Li²⁺ in a magic-angle cone with a harmonic potential: hypervirial bounds

In atomic units, H = −½∇² − 3/r + 0.00125r² acts in the 3D continuum region r < 5, cos θ > 1/√3, with ψ = 0 at r = 5 and ψ = 0 on the cone. Use moments of the density to locate E, the second level with the angular factor 3cos²θ − 1, and its force on the wall at r = R = 5, meaning −∂E/∂R at fixed potential. Levels are counted within that sector.

Bounds, including intermediate ones, are rounded outwards (lower ones down, upper ones up). Gaps come from the printed numbers.

With r = 5x and e = 50E, u = r × (radial function) obeys −u″ + Qu = eu, where Q = 6/x² − 30/x + (25/16)x². Let ∫u² dx = 1 and w = u′(1)². For g(0) = 0, the commutator with g∂ + ∂g gives ⟨Dg⟩ = g(1)w, where Dg = ½g‴ + 2(e − Q)g′ − Q′g. So
  g = x: w = 2e + 30⟨1/x⟩ − (25/4)⟨x²⟩
  g = x²: w = 4e⟨x⟩ − 12⟨1/x⟩ + 90 − (75/8)⟨x³⟩
  g = x³: w = 6e⟨x²⟩ − 21 + 150⟨x⟩ − (25/2)⟨x⁴⟩
  g = x⁴: w = 8e⟨x³⟩ − 24⟨x⟩ + 210⟨x²⟩ − (125/8)⟨x⁵⟩
  g = x⁵: w = 10e⟨x⁴⟩ − 18⟨x²⟩ + 270⟨x³⟩ − (75/4)⟨x⁶⟩
  g = x⁶: w = 12e⟨x⁵⟩ + 330⟨x⁴⟩ − (175/8)⟨x⁷⟩
  g = x⁷: w = 14e⟨x⁶⟩ + 33⟨x⁴⟩ + 390⟨x⁵⟩ − 25⟨x⁸⟩
  g = x⁸: w = 16e⟨x⁷⟩ + 84⟨x⁵⟩ + 450⟨x⁶⟩ − (225/8)⟨x⁹⟩
If Dg > 0 inside and g(1) ≤ 0, the two sides have opposite signs, so no level has that e. Dg is linear in e, so checking two energies excludes all between. The windows below are placed knowing the levels, from local-energy bounds.

g = 2x + 4x² − 180x³ + 731x⁴ − 980x⁵ + 1139x⁷ − 978x⁸ + 262x⁹ has g(1) = 0 and
  x·Dg = e(4x + 16x² − 1080x³ + 5848x⁴ − 9800x⁵ + 15946x⁷ − 15648x⁸ + 4716x⁹) + 12 + 4140x − 44544x² + (342275/2)x³ − (529275/2)x⁴ + 39837x⁵ + (2805089/8)x⁶ − 380853x⁷ + 133620x⁸ − 28475x⁹ + (110025/4)x¹⁰ − (16375/2)x¹¹.
At e = −9 that is 12 + 4104x − 44688x² + (361715/2)x³ − (634539/2)x⁴ + 128037x⁵ + (2805089/8)x⁶ − 524367x⁷ + 274452x⁸ − 70919x⁹ + (110025/4)x¹⁰ − (16375/2)x¹¹, which stays above 1.5 on 0 < x < 1, coming closest near x = 0.62.
At e = −6 that is 12 + 4116x − 44640x² + (355235/2)x³ − (599451/2)x⁴ + 98637x⁵ + (2805089/8)x⁶ − 476529x⁷ + 227508x⁸ − 56771x⁹ + (110025/4)x¹⁰ − (16375/2)x¹¹, which stays above 1.9 on 0 < x < 1, coming closest near x = 0.31.
This excludes −9 ≤ e ≤ −6.

g = x − 17x² + 213x³ − 1337x⁴ + 4234x⁵ − 7277x⁶ + 6934x⁷ − 3456x⁸ + 705x⁹ has g(1) = 0 and
  x·Dg = e(2x − 68x² + 1278x³ − 10696x⁴ + 42340x⁵ − 87324x⁶ + 97076x⁷ − 55296x⁸ + 12690x⁹) + 234 − 6003x + 64038x² − (1427953/4)x³ + (9146715/8)x⁴ − (4350501/2)x⁵ + (19478773/8)x⁶ − (3049215/2)x⁷ + (4149875/8)x⁸ − 173350x⁹ + 97200x¹⁰ − (88125/4)x¹¹.
At e = 1 that is 234 − 6001x + 63970x² − (1422841/4)x³ + (9061147/8)x⁴ − (4265821/2)x⁵ + (18780181/8)x⁶ − (2855063/2)x⁷ + (3707507/8)x⁸ − 160660x⁹ + 97200x¹⁰ − (88125/4)x¹¹, which stays above 0.18 on 0 < x < 1, coming closest near x = 0.65.
At e = 7 that is 234 − 5989x + 63562x² − (1392169/4)x³ + (8547739/8)x⁴ − (3757741/2)x⁵ + (14588629/8)x⁶ − (1690151/2)x⁷ + (1053299/8)x⁸ − 84520x⁹ + 97200x¹⁰ − (88125/4)x¹¹, which stays above 0.98 on 0 < x < 1, coming closest near x = 0.33.
This excludes 1 ≤ e ≤ 7.

Local-energy bounds show that the second level is the only one between e = 7 and 50, with the next Δ ≈ 61.3 higher. For each degree of g, linear programs extend chains of excluded windows inwards from those two values until the steps become small, each aimed part of the way to the known level and checked exactly. On what is left, any g with g(1) = 1 puts w between the extremes of Dg.
degree | new windows | e ≥ | e ≤ | gap/Δ | w ≥ | w ≤ | seconds
4 | 0 | 7 | 50 | 0.70 | – | – | 0.05
6 | 0 | 7 | 50 | 0.70 | – | – | 0.07
8 | 0 | 7 | 50 | 0.70 | – | – | 0.1
10 | 4 | 13 | 50 | 0.60 | – | – | 0.2
12 | 16 | 17.3 | 20.0 | 0.044 | 99.8 | 105.4 | 0.7
14 | 11 | 18.78 | 18.95 | 0.0028 | 102.74 | 103.08 | 0.7
16 | 18 | 18.847 | 18.878 | 5.1e-4 | 102.873 | 102.937 | 1
The best of these give 0.37694 ≤ E ≤ 0.37756, and the force w/(2R³) = w/250 lies between 0.41149 and 0.41175.

The eigenfunction has e ≈ 18.9, ⟨1/x⟩ ≈ 2.250, ⟨x⟩ ≈ 0.5625 and ⟨x²⟩ ≈ 0.3721 (uncertified), so the first relation reads w ≈ 37.8 + 67.5 − 2.3 ≈ 103.